Energy bounds for the spin-1 XX–Heisenberg chain with silver-mean bonds

An infinite chain has spins Sₙ of length 1 (ħ = 1). A bond of type A adds 0.75 (SˣₙSˣₙ₊₁ + SʸₙSʸₙ₊₁) to H, and one of type B adds Sₙ·Sₙ₊₁. The letters are those of the infinite word that A → AAB, B → A generates. Bound the ground-state energy per site, e.

Bounds are rounded outwards (lower ones down, upper ones up). Gaps come from the printed bounds.

The word begins AABAABAAABAABAAABAABAABA. The letter counts transform by [[2, 1], [1, 0]], with leading eigenvalue 1 + √2, so A and B have frequencies √2/2 and (2 − √2)/2. Counting longer words in the substituted ones gives theirs likewise. Share each term equally among the windows of three spins that hold it. H is the sum of the windows' operators, so e is at least the mean of their lowest levels.

bonds | frequency | operator | lowest level
AA | −1 + √2 | 0.375 (Sˣ₁Sˣ₂ + Sʸ₁Sʸ₂) + 0.375 (Sˣ₂Sˣ₃ + Sʸ₂Sʸ₃) | −3√6/8 ≈ −0.9186
AB | (2 − √2)/2 | 0.375 (Sˣ₁Sˣ₂ + Sʸ₁Sʸ₂) + 0.5 S₂·S₃ | −1.2536
BA | (2 − √2)/2 | 0.5 S₁·S₂ + 0.375 (Sˣ₂Sˣ₃ + Sʸ₂Sʸ₃) | −1.2536

So e ≥ −1.1149.

On four spins equal shares give −1.0886. Shares may depend on the word, if they still add up along the chain. These optimized and rounded ones do better:

bonds | frequency | operator | lowest level
AAA | (−4 + 3√2)/2 | 0.1 (Sˣ₁Sˣ₂ + Sʸ₁Sʸ₂) + 0.6 (Sˣ₂Sˣ₃ + Sʸ₂Sʸ₃) + 0.05 (Sˣ₃Sˣ₄ + Sʸ₃Sʸ₄) | −0.9270
AAB | (2 − √2)/2 | 0.1 (Sˣ₁Sˣ₂ + Sʸ₁Sʸ₂) + 0.2 (Sˣ₂Sˣ₃ + Sʸ₂Sʸ₃) + 0.1 S₃·S₄ | −0.4973
ABA | (2 − √2)/2 | 0.5 (Sˣ₁Sˣ₂ + Sʸ₁Sʸ₂) + 0.8 S₂·S₃ + 0.45 (Sˣ₃Sˣ₄ + Sʸ₃Sʸ₄) | −2.2955
BAA | (2 − √2)/2 | 0.1 S₁·S₂ + 0.2 (Sˣ₂Sˣ₃ + Sʸ₂Sʸ₃) + 0.05 (Sˣ₃Sˣ₄ + Sʸ₃Sʸ₄) | −0.4381

So e ≥ −1.0588.

On five spins equal shares give −1.0631. These optimized and rounded ones do better:

bonds | frequency | operator | lowest level
AAAB | (−4 + 3√2)/2 | 0.05 (Sˣ₁Sˣ₂ + Sʸ₁Sʸ₂) + 0.25 (Sˣ₂Sˣ₃ + Sʸ₂Sʸ₃) + 0.15 (Sˣ₃Sˣ₄ + Sʸ₃Sʸ₄) + 0.05 S₄·S₅ | −0.5929
AABA | (2 − √2)/2 | 0.1 (Sˣ₁Sˣ₂ + Sʸ₁Sʸ₂) + 0.35 (Sˣ₂Sˣ₃ + Sʸ₂Sʸ₃) + 0.45 S₃·S₄ + 0.2 (Sˣ₄Sˣ₅ + Sʸ₄Sʸ₅) | −1.4046
ABAA | (2 − √2)/2 | 0.2 (Sˣ₁Sˣ₂ + Sʸ₁Sʸ₂) + 0.45 S₂·S₃ + 0.35 (Sˣ₃Sˣ₄ + Sʸ₃Sʸ₄) + 0.1 (Sˣ₄Sˣ₅ + Sʸ₄Sʸ₅) | −1.4046
BAAA | (−4 + 3√2)/2 | 0.05 S₁·S₂ + 0.15 (Sˣ₂Sˣ₃ + Sʸ₂Sʸ₃) + 0.3 (Sˣ₃Sˣ₄ + Sʸ₃Sʸ₄) + 0.05 (Sˣ₄Sˣ₅ + Sʸ₄Sʸ₅) | −0.6547
BAAB | 3 − 2√2 | 0.05 S₁·S₂ + 0.1 (Sˣ₂Sˣ₃ + Sʸ₂Sʸ₃) + 0.1 (Sˣ₃Sˣ₄ + Sʸ₃Sʸ₄) + 0.05 S₄·S₅ | −0.3738

So e ≥ −1.0383.

From above, cut the chain into blocks in symmetrized ground states, so that cut bonds average to zero. For example, open blocks have ground energies −1.061 for A, −2.000 for B, −2.681 for AAA, −3.413 for AAB and −3.213 for ABA. Optimized cuts give e ≤ −0.720 for blocks of up to 2 spins, −0.854 for 4, −0.905 for 6, −0.928 for 8 and −0.946 for 10. With up to six, the main blocks are BAAAB (30% of the spins), ABAA (18%) and ABAAB (15%). After 8 substitutions A and B become blocks of 1393 and 577 spins that tile the chain with the frequencies of A and B. On them, matrix-product states of bond dimension 16 have energies of at most −1397.31 and −577.75, so the mean energy over the mean length gives e ≤ −1.002.

In the optimized lower bounds below, each window may pass to the next any operator on their common spins, which can beat the shares printed above. A gap is the distance to −1.002, as a fraction of |e| ≈ 1.002.

spins | words | equal shares | gap | optimized | gap | time
3 | 3 | −1.1149 | 11% | −1.090 | 8.8% | 0.2 s
4 | 4 | −1.0886 | 8.6% | −1.053 | 5.1% | 0.6 s
5 | 5 | −1.0631 | 6.1% | −1.031 | 2.9% | 6 s

Hence −1.031 ≤ e ≤ −1.002. The lower bound comes from the optimized windows of five spins in this table, by a separate certificate that is not printed.